A moment bootstrap for the t–J model on a chain with triangles and five sites per cell at n = 2/5

Spin-½ electrons move on an infinite one-dimensional lattice with sites A, B, C, D and E in each cell, and the operators c are projected so that no site is doubly occupied. Each cell's bonds, with the far end's cell offset in brackets, are of four types:
  α: A–B
  β: A–C, C–A(1)
  γ: A–D, A–E
  δ: D–E
Coordination numbers are 5 for A, 1 for B, and 2 for C, D and E.

  H = Σ_bonds [−t T_ij + J(S_i·S_j − (1/4) n_i n_j)],

with T_ij = Σ_σ (c†_iσ c_jσ + h.c.), n_i = n_i↑ + n_i↓ and S_i the spin at i. Here t = 1 and J = 0.2. There are n = 2/5 electrons per site, or 2 per cell, and e is the ground-state energy per site. Which families of operators raise the lower bound on e most?

Bounds on e are rounded outwards (lower ones down, upper ones up), and a tiny safety margin can shift even round values. Gaps and percentages come from the rounded bounds.

For any operators O_a, the matrix ⟨O_a† O_b⟩ is positive semidefinite. The expectation values (moments) of a ground state averaged over the symmetries of H obey this. So the least energy of all symmetric moments that do, and that have the given density, is a lower bound, which a sum of squares certifies. Sites are named by position, so B1 is site B of cell 1. The equations of motion
  [c↑(A1), H] = −[c↑(C0) + c↑(B1) + c↑(C1) + c↑(D1) + c↑(E1)] − 0.05 [n(C0) + n(B1) + n(C1) + n(D1) + n(E1)] c↑(A1) + 0.1([S(C0) + S(B1) + S(C1) + S(D1) + S(E1)]·σ c(A1))↑ + 0.5 n(A1) [c↑(C0) + c↑(B1) + c↑(C1) + c↑(D1) + c↑(E1)] − (S(A1)·σ [c(C0) + c(B1) + c(C1) + c(D1) + c(E1)])↑,
  [c↑(B0), H] = −c↑(A0) − 0.05 n(A0) c↑(B0) + 0.1(S(A0)·σ c(B0))↑ + 0.5 n(B0) c↑(A0) − (S(B0)·σ c(A0))↑,
  [c↑(C0), H] = −[c↑(A0) + c↑(A1)] − 0.05 [n(A0) + n(A1)] c↑(C0) + 0.1([S(A0) + S(A1)]·σ c(C0))↑ + 0.5 n(C0) [c↑(A0) + c↑(A1)] − (S(C0)·σ [c(A0) + c(A1)])↑
suggest which O to try, with σ the Pauli matrices.

Positive density matrices on single bonds, kept throughout, give e ≥ −1.08300. At that optimum the amplitudes g = ⟨c†_i↑ c_j↑⟩ around site A have Σg² = 0.188² + 4 × 0.243² ≈ 0.272, above Pauli's limit ⟨n↑⟩(1 − ⟨n↑⟩) = 0.307 × 0.693 ≈ 0.213. Operators are taken from windows: those of radius 0 to 4, counted in bonds, around the site D0 hold 1, 3, 6, 8 and 16 sites. Taking as O every c_i and c†_i in the largest window gives −0.85285. That optimum has Σg² = 0.151² + 2 × 0.147² + 2 × 0.183² ≈ 0.133. The site is empty, spin up or spin down with probabilities 0.424, 0.288 and 0.288, and Cauchy–Schwarz limits Σg² to 0.424 × 0.288 ≈ 0.122, so no state has these moments. With windows of radius 0, 1, 2, 3 and 4 this bound is −1.08300, −1.08300, −0.86910, −0.86590 and −0.85285.

Upper bounds come from trial states. Uncorrelated sites, filled at random, have energy −0.0096. A Fermi sea with one fixed spin direction on each site (a net spin of 0.20 per site) gives e ≤ −0.60974. Matrix-product states of bond dimension 16 and 40 give e ≤ −0.70265 and −0.70274. A gap is the distance from a lower bound to −0.70274, relative to the energy −0.0096 + 0.70274 = 0.69314 gained over the uncorrelated sites.

Each round now tries every remaining family and keeps the best. One-site operators fill the window of radius 4, and the others that of radius 3, which has 8 bonds. Here a pair i, j is a bond; a triple i, j, k is any three connected sites; l is two bonds from i; ñ_i = n_i − 2/3. Adjoints and all spin components are included. The 5-site ρ is the density matrix of the sites A0 B0 C0 D0 E0. A ground state also has ⟨[H, O]⟩ = 0, which is tried for number-conserving O of low degree whose equation needs no new moments. Each entry is the rise of the rounded lower bound, in percent of the distance 0.15011 from −0.85285 to the upper bound, and 0 stands for anything under 0.05.
family | new moments at first | round 1 | round 2 | round 3 | round 4 | round 5
{n_i, S_i, c†_i c_j} | 156 | 76.6 | 0.2 | 0 | 0 | 0
c_i c_j | 25 | 18.5 | 0 | 0 | 0 | 0
ñ_i c_j | 94 | 71.3 | 1.4 | 0.5 | kept | kept
S_i c_j | 123 | 90.5 | kept | kept | kept | kept
S_i S_j | 30 | 0 | 0 | 0 | 0 | 0
c†_i c_j c_k | 498 | 84.3 | 6.1 | kept | kept | kept
c_i c_j c_k | 199 | 13.2 | 0 | 0.3 | 0.2 | 0.2
c†_i c_l | 58 | 0 | 0 | 0 | 0 | 0
5-site ρ | 323 | 63.3 | 0.7 | 0.2 | 0.1 | 0.1
⟨[H, O]⟩ = 0 | 0 | no equations | no equations | 0 | 0.3 | kept
Most of what c†_i c_j c_k offered in round 1 is also supplied by S_i c_j. Most of what {n_i, S_i, c†_i c_j} offered in round 1 is also supplied by S_i c_j.

In the ladder each row adds to those above it. The last columns are some uncertified means at one optimum. Sums and limits use their unrounded values.
added | moments | largest matrix | seconds for this solve alone | lower bound | gap | T_ij on α | T_ij on β | T_ij on γ | S_i·S_j on γ | T_ij on δ | Σg² | its Cauchy–Schwarz limit
bonds only | 16 | 2 | <0.1 | −1.08300 | 55% | 0.751 | 0.973 | 0.973 | 0.000 | 0.771 | 0.272 | 0.118
c_i | 42 | 16 | <0.1 | −0.85285 | 22% | 0.605 | 0.589 | 0.731 | −0.107 | 0.902 | 0.133 | 0.122
S_i c_j | 165 | 32 | <0.1 | −0.71707 | 2.1% | 0.561 | 0.529 | 0.524 | −0.128 | 0.803 | 0.089 | 0.125
c†_i c_j c_k | 741 | 104 | 2 | −0.70786 | 0.74% | 0.566 | 0.504 | 0.536 | −0.131 | 0.770 | 0.088 | 0.125
ñ_i c_j | 915 | 120 | 4 | −0.70713 | 0.63% | 0.567 | 0.502 | 0.537 | −0.131 | 0.769 | 0.088 | 0.125
⟨[H, O]⟩ = 0 | 915 | 120 | 3 | −0.70661 | 0.56% | 0.565 | 0.500 | 0.536 | −0.133 | 0.773 | 0.087 | 0.125
c_i c_j c_k | 915 | 120 | 2 | −0.70638 | 0.53% | 0.566 | 0.499 | 0.537 | −0.133 | 0.773 | 0.087 | 0.125
all the others at once | 1283 | 120 | 6 | −0.70625 | 0.51% | 0.568 | 0.498 | 0.537 | −0.133 | 0.772 | 0.087 | 0.125

From the bound −0.70638 after round 5, leaving out c†_i c_j c_k costs 0.00717; c_i costs 0.00306; S_i c_j costs 0.00133; ñ_i c_j costs 0.00095; ⟨[H, O]⟩ = 0 costs 0.00047; c_i c_j c_k costs 0.00023.

The gap 0.00351 of the best bound splits among the terms of H by the difference of their uncertified means:
term | coefficient per site | mean in the bound | in the best trial state | part of the gap
T_ij on α bonds | −0.2 | 0.56793 | 0.58323 | −0.0031
S_i·S_j on α bonds | 0.04 | −0.04050 | −0.04347 | −0.0001
T_ij on β bonds | −0.4 | 0.49764 | 0.47551 | 0.0089
S_i·S_j on β bonds | 0.08 | −0.03177 | −0.02903 | 0.0002
T_ij on γ bonds | −0.4 | 0.53674 | 0.54871 | −0.0048
S_i·S_j on γ bonds | 0.08 | −0.13328 | −0.13855 | −0.0004
T_ij on δ bonds | −0.2 | 0.77222 | 0.75684 | 0.0031
S_i·S_j on δ bonds | 0.04 | −0.05166 | −0.05660 | −0.0002
n_i n_j on δ bonds | −0.01 | 0.06888 | 0.07546 | −0.0001
Three smaller terms, not listed, make up 0.000002.

Result: −0.70625 ≤ e ≤ −0.70274, a gap of 0.51%. The best mean-field energy found, −0.60974, is too high by 0.09300 to 0.09651.